The 5dσ level of NB¹¹⁺ at R = 2 bohr

An electron in ℝ³ has H = −½Δ − 7/r_A − 5/r_B in atomic units, with A and B fixed 2 apart. In ξ = (r_A+r_B)/2 and η = (r_B−r_A)/2, 5dσ has axial angular momentum m = 0, 2 nodes in ξ and 2 nodes in η. We enclose the 5dσ eigenvalue E.

Bounds are rounded outwards (lower ones down, upper ones up). Gaps and percentages come from the printed numbers, unless stated otherwise.

At R = 0 the level is the 5d state of charge 12, at −72/25. 3sσ, 4pσ and 5dσ never cross, so at large R they end at −49/18 (n = 3 on A), −49/32 (n = 4 on A) and −25/18 (n = 3 on B), 5dσ with parabolic numbers n₁ = 2, n₂ = 0.

With E = −(1/2)p², 2r_Ar_B(H−E) splits into
X = −∂(ξ²−1)∂ + p²(ξ²−1) − 24ξ on ξ > 1 and Y = −∂(1−η²)∂ + p²(1−η²) − 4η on |η| < 1.
Let α be X's third eigenvalue, and β Y's third. Both grow with p, and they cancel at the p of 5dσ. So any p and λ with α ≥ λ ≥ −β prove E ≥ −(1/2)p², and the reverse inequalities prove the reverse.

For a lower bound take p = 2.49 and λ = −9.2, and put ν = 24/2p = 400/83 and x = 4.98(ξ−1). Expand in Laguerre functions, f = e^(−x/2) Σ cₖLₖ(x). X is the diagonal 9.96(k+1/2) − ν(ν−1) − 24, plus D†D with D = x d/dx + x/2 − 317/83. D†D is a sum of squares that link neighbouring k. Dropping the squares that reach k ≥ 4 can only lower X + 9.2. It leaves a diagonal tail ≥ 11.6 and this form, exact in the proof and rounded here:
−28.23c₀² − 18.27c₁² − 8.306c₂² + 1.654c₃² + (3.819c₀ + c₁)² + (2.819c₁ + 2c₂)² + (1.819c₂ + 3c₃)².
Gaussian elimination, here and below on the exact form, gives the pivots −13.6 (c₀), −8.25 (c₁), 2.86 (c₂), 0.232 (c₃). Each negative one counts an eigenvalue under λ, and with 2 negative pivots, α ≥ −9.2.

On series Σ (2l+1)uₗPₗ(η) of Legendre polynomials, Y − 9.2 has the form Σ [(2l+1)(l²+l−13.2)uₗ² + 4(l+1)(uₗ−uₗ₊₁)² + 6.2001(l+1)(l+2)(uₗ−uₗ₊₂)²/(2l+3)]. Dropping the squares that reach l ≥ 6 leaves a tail ≥ 28.8 and this symmetric 6×6 band matrix:
l | diagonal | to l+1 | to l+2 | pivot
0 | −5.067 | −4 | −4.133 | −5.07
1 | −14.16 | −8 | −7.440 | −11.0
2 | −1.238 | −12 | −10.63 | 4.17
3 | 40.82 | −16 | −13.78 | 27.3
4 | 107.8 | −20 | – | 26.8
5 | 218.6 | – | – | 154
With 2 negative pivots, β ≥ 9.2 and E ≥ −(1/2)(2.49)² ≥ −3.101.

For an upper bound keep every square, but set the coefficients with k ≥ 4 or l ≥ 6 to zero, which can only raise α and β. At p = 2.47, λ = −9.4 and ν = 1200/247, X + 9.4 gives
−28.40c₀² − 18.52c₁² − 8.645c₂² + 1.235c₃² + (3.858c₀ + c₁)² + (2.858c₁ + 2c₂)² + (1.858c₂ + 3c₃)² + (0.8583c₃)²,
with pivots −13.5 (c₀), −8.25 (c₁), 2.77 (c₂), −0.257 (c₃), so α < −9.4. Y − 9.4 gives Σ [(2l+1)(l²+l−13.4)uₗ² + 4(l+1)(uₗ−uₗ₊₁)² + 6.1009(l+1)(l+2)(uₗ−uₗ₊₂)²/(2l+3)]:
l | diagonal | to l+1 | to l+2 | pivot
0 | −5.333 | −4 | −4.067 | −5.33
1 | −14.88 | −8 | −7.321 | −11.9
2 | −2.474 | −12 | −10.46 | 2.69
3 | 39.08 | −16 | −13.56 | 13.8
4 | 122.5 | −20 | – | −105
5 | 259.9 | – | – | 293
With 3 negative pivots, β < 9.4 and E < −3.050.

Keeping N Laguerre and L Legendre terms, and tuning p, gives these bounds on E. The spreads are the distances between the two bounds on α, and on β, at the true p.
N | L | α spread | β spread | lower | upper | gap/(−E) | time
0 | 0 | – | – | −5.18 | none | – | 4 ms
4 | 4 | 0.1 | 2 | −3.27 | −3.03 | 7.8% | 6 ms
4 | 6 | 0.1 | 0.05 | −3.088 | −3.070 | 0.58% | 6 ms
5 | 8 | 6×10⁻⁵ | 0.0001 | −3.077741 | −3.077719 | 0.00071% | 6 ms
6 | 10 | 9×10⁻⁷ | 9×10⁻⁸ | −3.07772346 | −3.07772334 | 3.9×10⁻⁶% | 6 ms
The first row, with no squares, solves 10p + 12/p − 144/p² = 22. With long cuts but one whole group of squares omitted, the bound is −3.91 without D†D (27% too low), −3.55 without 4(1−η) (15% too low) and −3.48 without p²(1−η²) (13% too low).

Uncertified, the eigenfunctions of X and Y for 5dσ have ⟨ξ⟩ = 1.979, ⟨ξ²⟩ = 4.798, ⟨η⟩ = −0.027 and ⟨η²⟩ = 0.478. So ⟨1/r_A⟩ = (1.979 − 0.027)/(4.798 − 0.478) = 0.452, ⟨1/r_B⟩ = (1.979 + 0.027)/(4.798 − 0.478) = 0.464. Their unrounded values give ⟨−½Δ⟩ = 2.41 and, by the virial theorem, dE/dR = 0.33.

Going through the components of 5d, cuts that reach a gap of 0.01% before rounding give:
level | ξ, η nodes | p | N | L | E
5dσ | 2, 2 | 2.5 | 5 | 7 | [−3.0780, −3.0777]
5dπ | 2, 1 | 2.2 | 5 | 6 | [−2.5097, −2.5095]
5dδ | 2, 0 | 2.1 | 5 | 5 | [−2.1822, −2.1820]
This proves 5dσ < 5dπ < 5dδ.